The Hartree–Fock weight in PF₂, from energy moments

PF₂ lies in the yz plane, with z pointing from P along the bisector of its two equal bonds. It has P–F = 1.62 Å and ∠FPF = 99°. Ĥ is the Coulomb Hamiltonian of 19 electrons (14 more are frozen) in 12 orbitals: 5a₁² 3b₂² 6a₁² 4b₂² 7a₁² 2b₁² 1a₂² 5b₂² 8a₁² 3b₁¹ of Hartree–Fock (ROHF) in cc-pVDZ, and the 2 virtual combinations closest to the STO-3G space. Its rounded integrals define a finite-basis problem, not the continuum one. Energies are in mEh, with totals counted from E(ROHF) = −539.634 Eh. The spin-averaged Fock levels are 5a₁ −1635 (87% on F), 3b₂ −1605 (93% on F), 6a₁ −868 (59% on F), 4b₂ −733 (85% on F), 7a₁ −711 (90% on F), 2b₁ −703 (91% on F), 1a₂ −668 (100% on F), 5b₂ −644 (100% on F), 8a₁ −518 (67% on P), 3b₁ −154 (91% on P), 6b₂ 299 (79% on P) and 9a₁ 345 (71% on P). Percentages are uncertified weights of orbitals on sets of like atoms and, below, of vectors in excitations i → a of the ROHF determinant (only the largest are listed).

ψ is the lowest of 2106 ²B₁ states (in C₂v), with energy E₀. Bound w = |⟨Φ|ψ⟩|², for the ROHF determinant Φ, from its Lanczos coefficients a_k (diagonal) and b_k, which encode its energy moments, and a sharp floor under the second level. Bounds are rounded outwards. Widths are taken from the printed bounds; other table entries, intermediate steps and diagnostics use unrounded values.

As exceptions, (V/D)², the share of the variance and the share of the slack come from the printed numbers.

The second ²B₁ level (84% 2b₁ → 3b₁), rounded down, is β = 329. A verified Cholesky factorization of Ĥ − β plus a rank-one term proves that only ψ lies below it (this step needs the whole matrix, and is not timed below). So w is Φ's whole weight below 329. These are the heaviest excitations in ψ, each with the norm V and mean energy D of its part of ĤΦ, and the first-order weight (V/D)² (all uncertified):
excitation | coupling V | energy D | (V/D)² | weight in ψ
8a₁² → 6b₂² | 73 | 1017 | 0.0052 | 0.0042
4b₂ 8a₁ → 6b₂ 9a₁ | 69 | 1312 | 0.0028 | 0.0028
5b₂ 8a₁ → 6b₂ 9a₁ | 58 | 1212 | 0.0023 | 0.0019
2b₁ → 3b₁ | 0 | – | 0 | 0.0017
8a₁² → 9a₁² | 51 | 1187 | 0.0018 | 0.0015

Their V² make up 20% of the variance, b₁² = 280.56². With a₁ = 0, Cantelli's inequality gives w ≥ 329²/(329² + 280.56²) ≈ 0.578. Next, a₂ = 1984.77, so the Ritz values are 992.385 ∓ √(992.385² + 280.56²) = −38.90 and 2023.67. As E₀ is below the first, averaging (Ĥ − 2023.67)² in Φ gives w ≤ (280.56² + 2023.67²)/2062.57² ≈ 0.982 (Gauss). For the other side, the pivots of the Lanczos matrix minus β start from d₁ = −329, with d₂ = 1984.77 − 329 + 280.56²/329 = 1895.0. Closing the chain with a* = β + b₂²/d₂ = 329 + 901.60²/1895.0 = 758.0 makes β an eigenvalue, with the levels −72.9, 329 and 2486.7 (Gauss–Radau) and the lowest eigenvector (1, −0.2599, 0.2821). No spectrum with these moments has less weight below β (Chebyshev–Markov–Stieltjes), so w ≥ 1/(1 + 0.2599² + 0.2821²) ≈ 0.871.

Repeating this for 10 steps (52 ms to find a_k and b_k), the lowest levels also enclose E₀ (Lehmann, Ritz). The last column uses the uncertified w = 0.96552:
k | a_k | b_k | d_k | a* | E₀ ≥ | E₀ ≤ | w ≥ | w ≤ | width/(1 − w)
1 | 0 | 281 | −329 | 90 | −239.3 | 0 | 0.578 | 1 | 12
2 | 1985 | 902 | 1895 | 758 | −73.0 | −38.8 | 0.871 | 0.982 | 3.2
3 | 2933 | 1426 | 2175 | 1265 | −53.4 | −44.8 | 0.937 | 0.973 | 1.0
4 | 4196 | 2215 | 2931 | 2004 | −49.2 | −46.1 | 0.955 | 0.970 | 0.44
5 | 4720 | 2544 | 2716 | 2712 | −48.1 | −46.7 | 0.9607 | 0.9683 | 0.22
6 | 5393 | 2294 | 2681 | 2291 | −47.59 | −47.02 | 0.9633 | 0.9670 | 0.11
7 | 5748 | 2700 | 3456 | 2438 | −47.37 | −47.13 | 0.9647 | 0.9665 | 0.052
8 | 4810 | 2358 | 2372 | 2673 | −47.30 | −47.19 | 0.96523 | 0.96613 | 0.026
9 | 4726 | 2387 | 2052 | 3105 | −47.278 | −47.226 | 0.96541 | 0.96589 | 0.014
10 | 4910 | 2356 | 1805 | 3404 | −47.271 | −47.247 | 0.96547 | 0.96572 | 0.0073

At k = 3, 79% of the slack is in the lower bound, whose spectrum puts 0.044 at 329. The true second level has 0.0027, and the heaviest excited levels have 0.0027 at 329 (84% 2b₁ → 3b₁), 0.0023 at 685 (59% 4b₂ → 6b₂) and 0.0019 at 811 (37% 6a₁ → 9a₁), uncertified. Lowering β to 141 or 28 would leave w ≥ 0.860 or 0.547. Knowing E₀ = −47.27 would give Eckart's w ≥ 329/376.27 ≈ 0.874, and Gordon's w ≤ 1/(1 + (47.27/280.56)²) ≈ 0.973, and then [0.951, 0.968] at k = 2, [0.9622, 0.9668] at k = 3 and [0.9642, 0.9661] at k = 4.

Varying P–F, with new orbitals each time:
P–F | b₁ | a₂ | b₂ | β | w ≥ (Cantelli) | w at k = 2 | w later | heaviest excitation
1.40 Å | 279 | 2565 | 1026 | 482 | 0.748 | [0.938, 0.989] | [0.9785, 0.9813] at k = 5 | 0.33% 8a₁² → 6b₂²
1.62 Å | 281 | 1985 | 902 | 329 | 0.578 | [0.871, 0.982] | [0.9633, 0.9670] at k = 6 | 0.42% 8a₁² → 6b₂²
1.90 Å | 274 | 1469 | 813 | 182 | 0.305 | [0.688, 0.969] | [0.9305, 0.9345] at k = 8 | 0.88% 4b₂ 8a₁ → 6b₂ 9a₁
2.20 Å | 271 | 1132 | 766 | 69 | 0.060 | [0.340, 0.951] | [0.8654, 0.8699] at k = 11 | 3.1% 5b₂ 8a₁ → 9a₁ 6b₂
2.60 Å | 278 | 884 | 751 | −58 | none | [0.002, 0.924] | [0.7021, 0.7058] at k = 19 | 7.9% 5b₂ 8a₁ → 9a₁ 6b₂

So w falls at each step from 1.40 Å to 2.60 Å.